A ring of 24 squares around 2/5 of a flux quantum

· A B C D E F ·
· G H I J K L M
· N O ○ P Q R ·
S T U V W X · ·

A flux f = 2/5 threads the hole ○, and the lettered unit squares are field-free, with Neumann walls. Bound the lowest eigenvalue λ₁ of the continuum magnetic Laplacian.

Bounds, including those on the difference between two levels, are rounded outwards (lower ones down, upper ones up). Gaps and that difference come from the printed bounds.

For an upper bound, let ψ have constant modulus, and let its phase change only across the strips from the hole to the outside: V of length 1; CI and NO of length 2; PQR of length 3. They add like resistors, to Σ1/length = 7/3, so λ₁ ≤ (4π/5)²/(24×7/3) ≤ 0.113.

From below, split ψ into its means on the squares and a remainder, which costs at least π². That gives 1/λ₁ ≤ 1/a + 1/π², where a is the lowest level of the squares' graph Laplacian, with the phase 4π/5 on UV. Less 0.0393, that matrix has these Gaussian pivots:

square | neighbours | diagonal | pivot
A | B G | 1.9607 | 1.961
B | A C H | 2.9607 | 2.451
C | B D I | 2.9607 | 2.553
D | C E J | 2.9607 | 2.569
E | D F K | 2.9607 | 2.571
F | E L | 1.9607 | 1.572
G | A H N | 2.9607 | 2.324
H | B G I O | 3.9607 | 2.806
I | C H J | 2.9607 | 1.946
J | D I K P | 3.9607 | 2.723
K | E J L Q | 3.9607 | 2.899
L | F K M R | 3.9607 | 2.727
M | L | 0.9607 | 0.594
N | G O T | 2.9607 | 2.363
O | H N U | 2.9607 | 1.744
P | J Q W | 2.9607 | 2.451
Q | K P R X | 3.9607 | 2.852
R | L Q | 1.9607 | 0.704
S | T | 0.9607 | 0.961
T | N S U | 2.9607 | 1.296
U | O T V | 2.9607 | 0.954
V | U W | 1.9607 | 0.912
W | P V X | 2.9607 | 1.547
X | Q W | 1.9607 | 0.0019

All 24 are positive, so a > 0.0393 and λ₁ ≥ 0.0391. On Crouzeix–Raviart triangles of diameter h:

h | edges | Liu's bound | linear Ritz | gap/Ritz | time
1 | 158 | 0.0425 | 0.0523 | 19% | 10 ms
1/2 | 604 | 0.0449 | 0.0489 | 8.2% | 30 ms
1/4 | 2360 | 0.0460 | 0.0476 | 3.4% | 50 ms
1/8 | 9328 | 0.04649 | 0.04712 | 1.3% | 0.4 s

Given Liu's bound on a higher level, Lehmann–Goerisch with quartic elements encloses two.

f | graph bound | given | λ₁ | λ₂ | strips' bound
1/16 | 0.00112 | λ₃ ≥ 0.488 | 0.001353 to 0.001355 | 0.1973 to 0.1974 | π²/3584 ≤ 0.00276
1/8 | 0.00447 | λ₃ ≥ 0.49 | 0.005369 to 0.005370 | 0.1903 to 0.1904 | π²/896 ≤ 0.0111
1/4 | 0.0172 | λ₃ ≥ 0.497 | 0.02066 to 0.02067 | 0.1658 to 0.1659 | π²/224 ≤ 0.0441
3/8 | 0.0355 | λ₃ ≥ 0.503 | 0.04246 to 0.04247 | 0.1356 to 0.1357 | 9π²/896 ≤ 0.0992
2/5 | 0.0391 | λ₃ ≥ 0.504 | 0.04679 to 0.04680 | 0.1300 to 0.1302 | 2π²/175 ≤ 0.113
7/16 | 0.0439 | λ₃ ≥ 0.505 | 0.05245 to 0.05246 | 0.1231 to 0.1232 | 7π²/512 ≤ 0.135
1/2 | 0.0475 | λ₃ ≥ 0.506 | 0.05688 to 0.05689 | 0.1178 to 0.1179 | π²/56 ≤ 0.177

At f = 1/2 they avoid crossing by 0.0609 to 0.0611, and the lower quartic state has these probabilities, in percent and uncertified:

  · 4.0 4.4 5.1 5.9 6.6 7.2   ·
  · 3.3 3.6 4.5 5.3 6.1 6.9 7.6
  · 2.2 1.8   ○ 3.9 5.1 6.2   ·
1.8 1.5 0.6 0.3 2.2 3.9   ·   ·